Choosing moments to bound the energy of a nine-site piece of the triangular lattice in the attractive Hubbard model

The sites, with one orbital each, lie on a triangular grid:

   1   2   3   4
 5   6       7   8   9

The 12 nearest-neighbour bonds are 1–2–3–4, 5–6, 7–8–9, 1–5, 1–6, 2–6, 3–7, 4–7 and 4–8. The Hamiltonian is H = −t Σ hᵢⱼ + U Σ nᵢ↑nᵢ↓, where hᵢⱼ = Σσ (c†ᵢσ cⱼσ + h.c.) hops along a bond. Here t = −1 and U = −6, so energies are in units of |t|.

E₀ is the lowest energy of this finite lattice model with 10 electrons. Which of 10 families of constraints raise a lower bound on it most cheaply?

Bounds are rounded outwards (lower ones down, upper ones up). Unless stated otherwise, gaps and percentages come from the printed numbers.

The one-electron levels are −2.050, −1.523, −1 (twice), −0.744, 0.141, 0.871, 2.462 and 2.843, so 10 free electrons close a shell below a gap of 0.885, at a total of −12.63. With the interaction, the best determinant found gives E₀ ≤ −33.3882, and a Lanczos vector of spin 0 over 15,876 determinants gives E₀ ≤ −34.8215. Their difference, 1.4333, serves as the correlation energy.

A ground state makes the matrix ⟨A†B⟩ positive semidefinite for A, B in any list of operators, and has ⟨A†(Σnᵢ − 10)⟩ = 0, so the least ⟨H⟩ under these conditions is a lower bound. The first list has 1, cᵢσ, nᵢ, nᵢ↑nᵢ↓, cᵢ↑cᵢ↓, the spins Sᵢ and their adjoints. Averaging over spin rotations and the four permutations of the sites that preserve H leaves 173 unknown moments, and the bound is −42.6348, which up to rounding is the free value plus U for five pairs. No state has the optimal moments found. They make site 8 empty, single and double with probabilities p₀ = 0.470, p₁ = 0.000 and p₂ = 0.530, for which Cauchy–Schwarz limits √(⟨h₄₈⟩² + ⟨h₇₈⟩² + ⟨h₈₉⟩²) to √(8p₁)(√p₀ + √p₂) = 0.00, yet they have √(0.771² + 0.771² + 1.620²) = 1.95.

At site 1 the equations of motion are
  [c₁↑, H] = c₂↑ + c₅↑ + c₆↑ − 6n₁↓c₁↑,
  [n₁↓c₁↑, H] = −6n₁↓c₁↑ + (n₁↓c₂↑ − S⁻₁c₂↓ + c†₂↓c₁↑c₁↓) + (n₁↓c₅↑ − S⁻₁c₅↓ + c†₅↓c₁↑c₁↓) + (n₁↓c₆↑ − S⁻₁c₆↓ + c†₆↓c₁↑c₁↓).
They suggest some of these 10 candidates, each taken together with adjoints, spin-rotated images and i ↔ j:
- Hubbard operators: nᵢ↓cᵢ↑ on the 9 sites
- bond hops: c†ᵢσ cⱼσ′ on the 12 bonds
- bond pairs: cᵢσ cⱼσ′ on the 12 bonds
- charge-dressed electrons: nᵢcⱼ↑ on the 12 bonds
- pair-dressed holes: c†ⱼ↓cᵢ↑cᵢ↓ on the 12 bonds
- spin twists: Sᵢ×Sⱼ on the 12 bonds
- distant charge dressings: nᵢcₖ↑ on the 8 pairs i, k two bonds apart
- distant pairs: cᵢσ cₖσ′ on the 8 pairs i, k two bonds apart
- three-site operators: the spin-½ parts of c†cc, one factor per site, on the 14 connected triples
- stationarity conditions: ⟨[H, A†B]⟩ = 0, true of any eigenstate, for A and B of the form cᵢ↑ or nᵢ↓cᵢ↑

Each round tries every candidate left. The table gives the share of the remaining gap that it closes, and in brackets the moments that it adds. Of those that close at least 2% and a third of the round's largest share, the best per added moment is kept. A row ends when its family is kept. We stop after six rounds. Figures for sets whose bounds aren't printed use unrounded values.

candidate | round 1 | round 2 | round 3 | round 4 | round 5 | round 6
Hubbard operators | 88% (67)
bond hops | 86% (239) | 13% (225) | 12% (194) | 1% (181) | 0.1% (157) | 12% (79)
bond pairs | 0% (119) | 0% (105) | 0% (92) | <0.1% (74) | 0% (74) | 0% (27)
charge-dressed electrons | 0% (202) | 46% (248)
pair-dressed holes | 0% (189) | 17% (255) | 56% (377)
spin twists | 0% (25) | 0% (25) | 0% (25) | 0% (25) | 0% (25) | 3% (25)
distant charge dressings | 0% (121) | 7% (162) | 26% (241) | 19% (339)
distant pairs | 0% (66) | 0% (56) | 0% (56) | 0% (40) | 0% (34) | 0% (23)
three-site operators | 6% (1005) | 16% (1238) | 33% (1596) | 39% (1777) | 37% (1993)
stationarity conditions | 0% (86) | 1% (64) | 1% (64) | 0.5% (64) | 0.4% (64) | 7% (35)

round | added | moments | largest block | seconds for the kept set | E₀ ≥ | gap/correlation energy
1 | Hubbard operators | 240 | 14 | 0.08 | −35.7707 | 66%
2 | charge-dressed electrons | 488 | 28 | 0.1 | −35.3382 | 36%
3 | pair-dressed holes | 865 | 42 | 0.8 | −35.0497 | 16%
4 | distant charge dressings | 1204 | 52 | 1.5 | −35.0068 | 13%
5 | three-site operators | 3197 | 94 | 15 | −34.9387 | 8.2%
6 | stationarity conditions | 3232 | 94 | 14 | −34.9308 | 7.6%

The charge-dressed electrons work together with the Hubbard operators: they raise the bound by under 0.001 in round 1, but by 0.4325 in round 2. Once the Hubbard operators are in, the gain from bond hops falls from 6.754 to 0.122. Leaving one family out of the final set multiplies its gap by 60 (Hubbard operators), 2.6 (charge-dressed electrons), 2.3 (pair-dressed holes), 1.21 (distant charge dressings), 1.69 (three-site operators) and 1.07 (stationarity conditions).

Here are some uncertified moments of the optima found, beside the symmetry-averaged trial state's.

moment | round 1 | round 2 | round 6 | trial state
⟨n₁⟩ | 1.202 | 1.401 | 1.414 | 1.443
⟨n₂⟩ | 1.064 | 0.892 | 0.768 | 0.656
⟨n₃⟩ | 1.044 | 1.015 | 1.159 | 1.274
⟨n₄⟩ | 1.199 | 1.310 | 1.308 | 1.279
⟨n₅⟩ | 1.113 | 0.916 | 0.850 | 0.827
⟨n₁↑n₁↓⟩ | 0.528 | 0.621 | 0.629 | 0.644
⟨n₂↑n₂↓⟩ | 0.458 | 0.371 | 0.309 | 0.255
⟨n₃↑n₃↓⟩ | 0.447 | 0.433 | 0.501 | 0.558
⟨n₄↑n₄↓⟩ | 0.531 | 0.576 | 0.572 | 0.555
⟨n₅↑n₅↓⟩ | 0.502 | 0.400 | 0.364 | 0.350
⟨h₁₂⟩ | −0.732 | −0.713 | −0.638 | −0.615
⟨h₁₅⟩ | −0.802 | −0.793 | −0.775 | −0.799
⟨h₁₆⟩ | −0.801 | −0.762 | −0.768 | −0.744
⟨h₂₃⟩ | −0.804 | −0.809 | −0.797 | −0.737
⟨h₃₄⟩ | −0.747 | −0.704 | −0.681 | −0.676

The mean occupations per one-electron orbital, each rounded on its own, are:

level | round 1 | round 2 | round 6 | trial state
−2.050 | 1.864 | 1.846 | 1.760 | 1.752
−1.523 | 1.725 | 1.752 | 1.671 | 1.663
−1.000 | 1.601 | 1.756 | 1.784 | 1.790
−0.744 | 1.457 | 1.299 | 1.417 | 1.434
0.141 | 0.947 | 0.659 | 0.582 | 0.513
0.871 | 0.495 | 0.424 | 0.435 | 0.477
2.462 | 0.176 | 0.284 | 0.304 | 0.315
2.843 | 0.134 | 0.222 | 0.263 | 0.267

With the multipliers checked in interval arithmetic, the families kept give −34.9308 ≤ E₀ ≤ −34.8215. For other values of U, here is the bracket with the first list and Hubbard operators, and the share of it that one more family closes.

U | −8 | −2 | 1 | 2 | 4 | 8 | 16
E₀ ≤ | −43.759 | −19.005 | −9.886 | −7.432 | −3.356 | 2.638 | 11.944
E₀ ≥ | −44.753 | −19.325 | −10.010 | −7.876 | −4.469 | 1.046 | 10.395
bond hops | 10% | 17% | 23% | 32% | 31% | 26% | 19%
bond pairs | 0% | 0% | 0% | 0% | 4% | 6% | 4%
charge-dressed electrons | 47% | 43% | 44% | 37% | 24% | 19% | 22%
pair-dressed holes | 18% | 17% | 12% | 6% | 5% | 7% | 8%
spin twists | 0% | 0% | 0% | 0% | 0% | 0% | 0%
distant charge dressings | 5% | 12% | 9% | 6% | 7% | 8% | 9%
distant pairs | 0% | 0% | 0% | 0% | 0% | 0% | 0%
three-site operators | 12% | 32% | 26% | 20% | 14% | 14% | 11%
stationarity conditions | 1% | 1% | 0.2% | 0.3% | 1% | 1% | 1%